Raising a lower bound one three-body moment at a time: one C–H σ bond and one C–S σ bond of the molecule O=C1OSCS1

The molecule C₂H₂O₂S₂ (SMILES O=C1OSCS1, with its heavy atoms numbered from the left). Bond lengths in Å: C5–S6 1.82; C5–H8 1.09. We keep 4 electrons in 4 localized RHF/6-31G orbitals, and freeze the other 58. Filled in the mean field: 1 = σ(C5–S6), 2 = σ(C5–H8). Empty: 3 = σ*(C5–S6), 4 = σ*(C5–H8).

Let a_p and b_p remove an up and a down electron from orbital p, and E_pq = a_p†a_q + b_p†b_q. Then H = Σ h_pq E_pq + ½ Σ (pq|rs) (E_pq E_rs − δ_qr E_ps) is defined by these rounded integrals, with h_pq = h_qp and (pq|rs) = (qp|rs) = (rs|pq). Any others are set to zero. That can drop small repulsion integrals, apart from their mean field, which we add to h. With that and the rounding, this H is only a model of the active space. Energies are in millihartree.
h11 = −2115, h22 = −2215, h33 = −1385, h44 = −1306, h12 = −146, h13 = −245, h14 = −43, h23 = −44, h24 = −157, h34 = −32
(11|11) = 584, (11|22) = 388, (11|33) = 512, (11|44) = 380, (22|22) = 695, (22|33) = 387, (22|44) = 636, (33|33) = 494, (33|44) = 380, (44|44) = 634
(12|12) = 18, (13|13) = 129, (14|14) = 16, (23|23) = 21, (24|24) = 157, (34|34) = 19
(11|12) = 22, (11|13) = 38, (11|14) = 3, (11|23) = 26, (11|24) = 82, (11|34) = 4, (22|12) = 18, (22|13) = 112, (22|14) = 24, (22|24) = 5, (22|34) = 8, (33|12) = 15, (33|13) = 41, (33|23) = 18, (33|24) = 88, (44|12) = 10, (44|13) = 111, (44|14) = 18, (44|23) = −2, (44|24) = −19, (44|34) = 3
(12|13) = 9, (12|14) = 14, (12|23) = 17, (12|24) = 10, (12|34) = 14, (13|14) = 2, (13|24) = 45, (13|34) = −4, (14|23) = 13, (14|24) = −7, (14|34) = 16, (23|24) = 6, (23|34) = 17, (24|34) = −8

E₀ is the lowest energy of this finite-basis H for N↑ = 2 up and N↓ = 2 down electrons. Write u_p = a_p†a_p and d_p = b_p†b_p for the occupations. ⟨H⟩ is linear in the moments, the expectation values of normal-ordered products, which make up the reduced density matrices (RDMs). As H is real, we can take the state to be real, so that a product and its adjoint have the same moment. We also average every state over exchanging up and down, so that ⟨d1⟩ = ⟨u1⟩ and so on. Minimizing ⟨H⟩ over all values of the moments that meet a chosen set of necessary conditions is a semidefinite program, and gives a lower bound (the variational 2-RDM method, or bootstrap).

The N-representability conditions that we impose are:
- Sum rules: ⟨(N↑ − 2)X⟩ = ⟨(N↓ − 2)X⟩ = 0, where X is 1, a_p†a_q or b_p†b_q.
- Products of occupations have the moments of some probability distribution over determinants. Any other moment has the box bounds ±0.5.
- The square O†O has ⟨O†O⟩ ≥ 0 for every real combination O of the operators in a chosen basis, so that their moment matrix ⟨A†B⟩ is positive semidefinite. It has a block for each way of changing N↑ and N↓, up to exchanging them: a†a (with b†b and 1), a†b, aa, ba, a†a†, a†b†, a and a†. Complete blocks give the P (pair), Q (hole pair) and G (particle–hole) conditions.

This H is small enough to diagonalize, so we do that first. To make a trial state, we take the main kets of the exact lowest state, and optimize and round their amplitudes. This trial state, which we don't normalize, gives an upper bound. In its kets, pq creates the singlet pair a_p†b_q† + a_q†b_p†, and pp creates a_p†b_p†.
ψ = 500|11 22⟩ − 47|22 33⟩ − 45|11 44⟩ − 6|11 33⟩ + 6|12 34⟩ − 6|13 24⟩ + 5|33 44⟩ − 4|12 44⟩ − 3|12 33⟩
Its energy is U ≈ −5894.586, and its correlation energy, counted from its first ket, is 30. The orbitals hold 1.98, 1.98, 0.02 and 0.02 electrons. By the gap we mean U minus the lower bound, and by a gain or loss a rise or fall of the lower bound.

Let T be a product that moves one or two electrons, and let Π project on a pattern of occupations of some spin orbitals that T leaves alone, its spectators. The Cauchy–Schwarz inequality gives |⟨ΠT⟩| ≤ √(⟨ΠT†T⟩⟨ΠTT†⟩), which is the condition from a 2×2 moment matrix. For T = a1†a2, say, T†T = u2(1 − u1) and TT† = u1(1 − u2). So the right side has the probabilities of the determinants that ΠT acts on and leads to, and our distribution gives both. With one spectator for a T that moves two electrons, or two for a T that moves one, the left sides for all the patterns share a single new three-body moment z: the average of T times the spectators' occupations. Each confines z to an interval, and if the intervals don't meet, the minimizer is ruled out.

We start with an empty basis. We also impose all these inequalities whose left sides have only one- and two-body moments: those with no spectator, and with one for a T that moves one electron, leaving out any whose ΠT vanishes on every determinant. The bound is then −5966.0.

At each step we add one three-body moment with its inequalities. A candidate's conflict is the highest lower end of its intervals minus the lowest upper end, which is never positive in a true state. We work it out for every new moment whose patterns can all occur. Where it is positive, we shortlist the moments with the largest conflicts, the best by a cheap score that uses ψ, and a few at random. We try each candidate by solving again, and keep the best. Those that we show or work through are picked afterwards: the winner, and a random sample of the others. Choices are made before rounding, and ties or very near ties are broken arbitrarily. Gains, losses and computed bounds follow from the rounded gaps, so a very small gain or loss shows as zero. Moments, matrix entries, weights and other diagnostics are each rounded from unrounded values, so they can disagree in the last digits, or show as zero when small. Numbers are computed in floating point unless they are called proved. Proved bounds are rounded outwards, and the windows between them come from the printed numbers, as do percentages. By the minimizer we mean the optimal moments, taken near their analytic centre if they aren't unique.

Step 1. The gap is 71.4. We try 19 candidates, and show 7.
The off-diagonal moments that lower the minimizer's energy most, relative to ψ, are ⟨a2†a4⟩ = 0.04 (0.00 in ψ; coefficient −628 in ⟨H⟩, counting every term with this moment), ⟨a2†b2†b4a4⟩ = −0.18 (−0.09 in ψ; coefficient 314 in ⟨H⟩), ⟨a1†b2†b4a3⟩ = −0.18 (−0.02 in ψ; coefficient 180 in ⟨H⟩) and ⟨a1†b1†b3a3⟩ = −0.18 (−0.09 in ψ; coefficient 258 in ⟨H⟩).
The minimizer's likeliest determinants, leaving out mirror images, have these probabilities (and in ψ): u1u2d1d2 0.95 (0.98), u3u4d3d4 0.033 (0.0001), u1u2d1d4 0.0030 (0.0000), u1u2d2d3 0.0030 (0.0000), u1u2d3d4 0.0022 (0.0001), u1u2d1d3 0.0015 (0.0000), u1u2d2d4 0.0005 (0.0000).
(a) Take T = a1†a2†a4a3 and z = ⟨d4T⟩. The minimizer has ⟨T⟩ = −0.185 (−0.01 in ψ; coefficient 128 in ⟨H⟩).
For d4 = 1, |z| ≤ √(0.033 × 0.0057) = 0.014.
For d4 = 0, |⟨T⟩ − z| ≤ √(0.00264 × 0.95) = 0.050, so −0.235 ≤ z ≤ −0.135.
The conflict is 0.121, and adding z gains 12.2.
(b) Take T = a2†b2†b4a4 and z = ⟨u1T⟩. The minimizer has ⟨T⟩ = −0.179 (−0.09 in ψ; coefficient 314 in ⟨H⟩).
For u1 = 1, |z| ≤ √(0.00030 × 0.95) = 0.017.
For u1 = 0, |⟨T⟩ − z| ≤ √(0.033 × 0.0030) = 0.010, so −0.189 ≤ z ≤ −0.169.
The conflict is 0.152, and adding z gains 24.3.
Other candidates:
T | spectators | conflict | gain
a1†a2†a4a3 | d1 | 0.12 | 12.1
a1†b1†b3a3 | u2 | 0.15 | 21.0
a1†b1†b3a3 | u4 | 0.15 | 21.0
a2†b2†b3a3 | u4 | 0.17 | 6.7
a1†b3†b4a4 | u2 | 0.0012 | 0.0
We keep T = a2†b2†b4a4 with spectator u1.

Step 2. The gap is 47.1. We try 19 candidates, and show 8.
Take T = a1†b2†b4a3 and z = ⟨d1T⟩. The minimizer has ⟨T⟩ = −0.136 (−0.02 in ψ; coefficient 180 in ⟨H⟩).
For d1 = 1, |z| ≤ √(0.00400 × 0.93) = 0.061.
For d1 = 0, |⟨T⟩ − z| ≤ √(0.016 × 0.0039) = 0.008, so −0.144 ≤ z ≤ −0.128.
The conflict is 0.067, and adding z gains 7.6.
Other candidates:
T | spectators | conflict | gain
a1†a2†a4a3 | d4 | 0.074 | 6.1
a1†b1†b4a3 | d3 | 0.11 | 0.9
a1†b2†b3a4 | u2 | 0.11 | 4.1
a1†b2†b3a4 | u3 | 0.11 | 4.1
a1†b2†b4a3 | d3 | 0.067 | 7.6
a2†b2†b4a3 | u1 | 0.11 | 2.6
a2†b4†b3a4 | d2 | 0.0024 | 0.1
We keep T = a1†b2†b4a3 with spectator d1.

Step 3. The gap is 39.5. We try 19 candidates, and show 10.
(a) Take T = a1†a3 and z = ⟨d1d3T⟩. The minimizer has ⟨T⟩ = 0.001 (0.0000 in ψ; coefficient −980 in ⟨H⟩), ⟨d1T⟩ = 0.018 (0.000 in ψ; coefficient 152 in ⟨H⟩) and ⟨d3T⟩ = 0.019 (0.000 in ψ; coefficient 164 in ⟨H⟩).
For d1 = 1 and d3 = 1, |z| ≤ √(0 × 0.0026) = 0.000.
For d1 = 1 and d3 = 0, |⟨d1T⟩ − z| ≤ √(0.0106 × 0.943) = 0.100, so −0.082 ≤ z ≤ 0.118.
For d1 = 0 and d3 = 1, |⟨d3T⟩ − z| ≤ √(0.027 × 0.0106) = 0.017, so 0.002 ≤ z ≤ 0.036.
For d1 = 0 and d3 = 0, |⟨T⟩ − ⟨d1T⟩ − ⟨d3T⟩ + z| ≤ √(0 × 0.00068) = 0.000, so 0.036 ≤ z ≤ 0.036.
The conflict is 0.036, and adding z gains 8.3.
(b) Take T = a2†a4 and z = ⟨d2d3T⟩. The minimizer has ⟨T⟩ = 0.079 (0.00 in ψ; coefficient −628 in ⟨H⟩), ⟨d2T⟩ = 0.097 (0.00 in ψ; coefficient 20 in ⟨H⟩) and ⟨d3T⟩ = −0.020 (0.000 in ψ; coefficient 352 in ⟨H⟩).
For d2 = 1 and d3 = 1, |z| ≤ √(0.0095 × 0.018) = 0.013.
For d2 = 1 and d3 = 0, |⟨d2T⟩ − z| ≤ √(0.00051 × 0.93) = 0.022, so 0.075 ≤ z ≤ 0.119.
For d2 = 0 and d3 = 1, |⟨d3T⟩ − z| ≤ √(0.010 × 0.0031) = 0.006, so −0.026 ≤ z ≤ −0.014.
For d2 = 0 and d3 = 0, |⟨T⟩ − ⟨d2T⟩ − ⟨d3T⟩ + z| ≤ √(0.017 × 0.0094) = 0.013, so −0.015 ≤ z ≤ 0.011.
The conflict is 0.089, and adding z gains 0.8.
Other candidates:
T | spectators | conflict | gain
a2†a4 | d1, d2 | 0.062 | 1.0
a2†a4 | d1, d3 | 0.035 | 8.1
a2†a4 | d2, d4 | 0.035 | 8.2
a2†a4 | d3, d4 | 0.065 | 1.3
a1†a2†a4a3 | d1 | 0.062 | 4.3
a1†a2†a4a3 | d2 | 0.069 | 5.3
a2†b2†b4a3 | u4 | 0.091 | 2.1
a2†b4†b2a4 | u1 | 0.0055 | 0.9
We keep T = a1†a3 with spectators d1 and d3.

Step 4. The gap is 31.2. We try 19 candidates, and show 7.
The minimizer's likeliest determinants, leaving out mirror images, have these probabilities (and in ψ): u1u2d1d2 0.95 (0.98), u1u4d1d4 0.015 (0.0079), u2u3d2d3 0.012 (0.0087), u3u4d3d4 0.0079 (0.0001), u1u4d2d3 0.0059 (0.0006), u1u2d1d3 0.0012 (0.0000), u1u3d2d4 0.0009 (0.0001).
(a) Take T = a1†a2†a4a3 and z = ⟨d1T⟩. The minimizer has ⟨T⟩ = −0.089 (−0.01 in ψ; coefficient 128 in ⟨H⟩).
For d1 = 1, |z| ≤ √(0.00031 × 0.95) = 0.017.
For d1 = 0, |⟨T⟩ − z| ≤ √(0.0080 × 0.00056) = 0.002, so −0.091 ≤ z ≤ −0.087.
The conflict is 0.070, and adding z gains 4.4.
(b) Take T = a1†a2†a4a3 and z = ⟨d4T⟩. The minimizer has ⟨T⟩ = −0.089 (−0.01 in ψ; coefficient 128 in ⟨H⟩).
For d4 = 1, |z| ≤ √(0.0080 × 0.00056) = 0.002.
For d4 = 0, |⟨T⟩ − z| ≤ √(0.00029 × 0.95) = 0.017, so −0.106 ≤ z ≤ −0.072.
The conflict is 0.070, and adding z gains 5.1.
Other candidates:
T | spectators | conflict | gain
a2†a3 | u4, d4 | 0.0033 | 0.2
a2†a4 | d1, d2 | 0.054 | 0.9
a1†a2†a4a3 | d3 | 0.068 | 4.3
a2†b2†b3a3 | u4 | 0.085 | 2.8
a2†b2†b4a3 | u1 | 0.085 | 1.8
We keep T = a1†a2†a4a3 with spectator d4.

Step 5. The gap is 26.09. We try 21 candidates, and show 7.
(a) Take T = a1†a4 and z = ⟨u3d1T⟩. The minimizer has ⟨T⟩ = 0.0432 (0.00 in ψ; coefficient −172 in ⟨H⟩), ⟨d1T⟩ = 0.0464 (0.00 in ψ; coefficient 12 in ⟨H⟩) and ⟨u3T⟩ = 0.0037 (0.000 in ψ; coefficient 16 in ⟨H⟩).
For u3 = 1 and d1 = 1, |z| ≤ √(0.0017 × 0.00030) = 0.0007.
For u3 = 1 and d1 = 0, |⟨u3T⟩ − z| ≤ √(0.0052 × 0.00166) = 0.0029, so 0.0008 ≤ z ≤ 0.0066.
For u3 = 0 and d1 = 1, |⟨d1T⟩ − z| ≤ √(0.001644 × 0.948) = 0.0395, so 0.0069 ≤ z ≤ 0.0859.
For u3 = 0 and d1 = 0, |⟨T⟩ − ⟨d1T⟩ − ⟨u3T⟩ + z| ≤ √(0.0000000029 × 0.0016) = 0.0000, so 0.0069 ≤ z ≤ 0.0069.
The conflict is 0.0062, and adding z gains 0.28.
(b) Take T = a2†a4 and z = ⟨u3d2T⟩. The minimizer has ⟨T⟩ = 0.076 (0.00 in ψ; coefficient −628 in ⟨H⟩), ⟨d2T⟩ = 0.089 (0.00 in ψ; coefficient 20 in ⟨H⟩) and ⟨u3T⟩ = −0.011 (0.000 in ψ; coefficient 284 in ⟨H⟩).
For u3 = 1 and d2 = 1, |z| ≤ √(0.0031 × 0.013) = 0.006.
For u3 = 1 and d2 = 0, |⟨u3T⟩ − z| ≤ √(0.0038 × 0.0065) = 0.005, so −0.016 ≤ z ≤ −0.006.
For u3 = 0 and d2 = 1, |⟨d2T⟩ − z| ≤ √(0.00511 × 0.95) = 0.070, so 0.019 ≤ z ≤ 0.159.
For u3 = 0 and d2 = 0, |⟨T⟩ − ⟨d2T⟩ − ⟨u3T⟩ + z| ≤ √(0.016 × 0.0020) = 0.006, so −0.004 ≤ z ≤ 0.008.
The conflict is 0.025, and adding z gains 0.71.
Other candidates:
T | spectators | conflict | gain
a1†a4 | u2, d3 | 0.037 | 0.34
a1†a4 | u3, d3 | 0.037 | 0.34
a1†a4 | d2, d4 | 0.0062 | 0.35
a2†a3 | d3, d4 | 0.0066 | 0.18
a2†a4 | d2, d4 | 0.026 | 6.40
We keep T = a2†a4 with spectators d2 and d4.

Step 6. The gap is 19.69. We try 21 candidates, and show 10.
(a) Take T = a1†b1†b4a3 and z = ⟨d2T⟩. The minimizer has ⟨T⟩ = −0.059 (0.00 in ψ; coefficient 8 in ⟨H⟩).
For d2 = 1, |z| ≤ √(0.00000011 × 0.96) = 0.000.
For d2 = 0, |⟨T⟩ − z| ≤ √(0.0037 × 0.00020) = 0.001, so −0.060 ≤ z ≤ −0.058.
The conflict is 0.058, and adding z gains 0.45.
(b) Take T = a1†b3†b4a2 and z = ⟨d1T⟩. The minimizer has ⟨T⟩ = −0.0029 (−0.0003 in ψ; coefficient 56 in ⟨H⟩).
For d1 = 1, |z| ≤ √(0.0029 × 0) = 0.0000.
For d1 = 0, |⟨T⟩ − z| ≤ √(0 × 0.0029) = 0.0000, so −0.0029 ≤ z ≤ −0.0029.
The conflict is 0.0029, and adding z gains 0.14.
Other candidates:
T | spectators | conflict | gain
a1†a4 | u2, d2 | 0.032 | 0.26
a2†a4 | d1, d2 | 0.046 | 0.43
a2†a4 | d2, d3 | 0.046 | 0.44
a1†b1†b2a2 | u4 | 0.013 | 0.43
a1†b1†b4a3 | d3 | 0.058 | 0.45
a1†b1†b4a4 | u3 | 0.053 | 1.23
a1†b2†b4a4 | u2 | 0.054 | 1.29
a1†b2†b4a4 | u3 | 0.054 | 1.29
We keep T = a1†b2†b4a4 with spectator u2.

Step 7. The gap is 18.40. We try 17 candidates, and show 9.
The minimizer's likeliest determinants, leaving out mirror images, have these probabilities (and in ψ): u1u2d1d2 0.96 (0.98), u2u3d2d3 0.013 (0.0087), u1u4d1d4 0.013 (0.0079), u1u4d2d3 0.0029 (0.0006), u3u4d3d4 0.0023 (0.0001), u1u3d2d4 0.0011 (0.0001), u1u2d3d4 0.0009 (0.0001).
(a) Take T = a2†a4 and z = ⟨u3d2T⟩. The minimizer has ⟨T⟩ = 0.076 (0.00 in ψ; coefficient −628 in ⟨H⟩), ⟨d2T⟩ = 0.068 (0.00 in ψ; coefficient 20 in ⟨H⟩) and ⟨u3T⟩ = −0.009 (0.000 in ψ; coefficient 284 in ⟨H⟩).
For u3 = 1 and d2 = 1, |z| ≤ √(0.0018 × 0.013) = 0.005.
For u3 = 1 and d2 = 0, |⟨u3T⟩ − z| ≤ √(0.0026 × 0.0038) = 0.003, so −0.012 ≤ z ≤ −0.006.
For u3 = 0 and d2 = 1, |⟨d2T⟩ − z| ≤ √(0.00300 × 0.96) = 0.054, so 0.014 ≤ z ≤ 0.122.
For u3 = 0 and d2 = 0, |⟨T⟩ − ⟨d2T⟩ − ⟨u3T⟩ + z| ≤ √(0.013 × 0.0013) = 0.004, so −0.021 ≤ z ≤ −0.013.
The conflict is 0.027, and adding z gains 0.25.
(b) Take T = a1†b1†b3a3 and z = ⟨u4T⟩. The minimizer has ⟨T⟩ = −0.1283 (−0.09 in ψ; coefficient 258 in ⟨H⟩).
For u4 = 1, |z| ≤ √(0.00309 × 0.0127) = 0.0063.
For u4 = 0, |⟨T⟩ − z| ≤ √(0.01384 × 0.9589) = 0.1152, so −0.2435 ≤ z ≤ −0.0131.
The conflict is 0.0068, and adding z gains 0.81.
Other candidates:
T | spectators | conflict | gain
a1†a3 | u2, d3 | 0.00035 | 0.01
a1†a4 | u2, d2 | 0.025 | 0.17
a2†a4 | u1, d2 | 0.026 | 0.25
a2†a4 | d1, d4 | 0.045 | 0.42
a2†a4 | d2, d3 | 0.048 | 0.44
a1†b1†b4a3 | d2 | 0.051 | 0.37
a2†b2†b4a3 | d3 | 0.049 | 0.71
We keep T = a1†b1†b3a3 with spectator u4.

Step 8. The gap is 17.59. We try 18 candidates, and show 6.
(a) Take T = a1†b1†b4a3 and z = ⟨u4T⟩. The minimizer has ⟨T⟩ = −0.035 (0.000 in ψ; coefficient 8 in ⟨H⟩).
For u4 = 1, |z| ≤ √(0.0013 × 0) = 0.000.
For u4 = 0, |⟨T⟩ − z| ≤ √(0 × 0.96) = 0.000, so −0.035 ≤ z ≤ −0.035.
The conflict is 0.035, and adding z gains 0.18.
(b) Take T = a2†b2†b4a3 and z = ⟨d1T⟩. The minimizer has ⟨T⟩ = −0.043 (0.00 in ψ; coefficient 24 in ⟨H⟩).
For d1 = 1, |z| ≤ √(0 × 0.96) = 0.000.
For d1 = 0, |⟨T⟩ − z| ≤ √(0.0019 × 0) = 0.000, so −0.043 ≤ z ≤ −0.043.
The conflict is 0.043, and adding z gains 0.58.
Other candidates:
T | spectators | conflict | gain
a1†a4 | u2, d3 | 0.026 | 0.18
a1†a4 | u3, d2 | 0.026 | 0.19
a2†a4 | d1, d4 | 0.030 | 0.30
a1†b4†b3a4 | u2 | 0.00032 | 0.01
We keep T = a2†b2†b4a3 with spectator d1.

Step 9. The gap is 17.01. We try 14 candidates, and show 11.
(a) Take T = a2†a4 and z = ⟨d3d4T⟩. The minimizer has ⟨T⟩ = 0.066 (0.00 in ψ; coefficient −628 in ⟨H⟩), ⟨d3T⟩ = −0.009 (0.000 in ψ; coefficient 352 in ⟨H⟩) and ⟨d4T⟩ = 0.007 (0.000 in ψ; coefficient −76 in ⟨H⟩).
For d3 = 1 and d4 = 1, |z| ≤ √(0.0013 × 0.0012) = 0.001.
For d3 = 1 and d4 = 0, |⟨d3T⟩ − z| ≤ √(0.0033 × 0.016) = 0.007, so −0.016 ≤ z ≤ −0.002.
For d3 = 0 and d4 = 1, |⟨d4T⟩ − z| ≤ √(0.013 × 0.0024) = 0.006, so 0.001 ≤ z ≤ 0.013.
For d3 = 0 and d4 = 0, |⟨T⟩ − ⟨d3T⟩ − ⟨d4T⟩ + z| ≤ √(0.00084 × 0.96) = 0.028, so −0.096 ≤ z ≤ −0.040.
The conflict is 0.041, and adding z gains 0.39.
(b) Take T = a1†b2†b4a3 and z = ⟨u4T⟩. The minimizer has ⟨T⟩ = −0.0552 (−0.024 in ψ; coefficient 180 in ⟨H⟩).
For u4 = 1, |z| ≤ √(0.00126 × 0.0024) = 0.0017.
For u4 = 0, |⟨T⟩ − z| ≤ √(0.002763 × 0.958) = 0.0514, so −0.1066 ≤ z ≤ −0.0038.
The conflict is 0.0021, and adding z gains 0.01.
Other candidates:
T | spectators | conflict | gain
a1†a2 | d1, d2 | 0.0024 | 0.04
a1†a4 | u3, d2 | 0.027 | 0.20
a2†a4 | u1, d2 | 0.022 | 0.19
a2†a4 | u1, d4 | 0.023 | 0.35
a2†a4 | u3, d2 | 0.022 | 0.19
a2†a4 | u3, d4 | 0.023 | 0.35
a2†a4 | d1, d2 | 0.040 | 0.33
a2†a4 | d1, d4 | 0.032 | 0.32
a2†a4 | d2, d3 | 0.040 | 0.35
We keep T = a2†a4 with spectators d3 and d4.

With 9 three-body moments, the bound is −5911.21 and the gap is 16.62. We stop here to keep the program small. This is what each of the earlier moments is now worth:
T | spectators | gain when added | loss if removed now
a2†b2†b4a4 | u1 | 24.3 | 2.05
a1†b2†b4a3 | d1 | 7.6 | 3.54
a1†a3 | d1, d3 | 8.3 | 5.04
a1†a2†a4a3 | d4 | 5.1 | 3.73
a2†a4 | d2, d4 | 6.40 | 5.09
a1†b2†b4a4 | u2 | 1.29 | 1.01
a1†b1†b3a3 | u4 | 0.81 | 0.58
a2†b2†b4a3 | d1 | 0.58 | 0.60
Adding all the 231 other such moments whose patterns can all occur would leave a gap of 9.92.
For comparison, complete P, Q and G conditions with our distribution over determinants but none of these inequalities would leave a gap of 0.978. Adding the T1 and T2 conditions as well, ⟨O†O + OO†⟩ ≥ 0 for every cubic O, would leave 0.148.

The sum-of-squares certificate for the conditions that we chose, rounded to rational numbers and verified in exact arithmetic, proves E₀ ≥ −5911.22.

With the trial state, we have proved −5911.22 ≤ E₀ ≤ −5894.58, a window of 16.64, or 55% of ψ's correlation energy. Our earlier diagonalization gave E₀ ≈ −5894.73, so the lower bound is off by 16.49 and the upper by 0.15.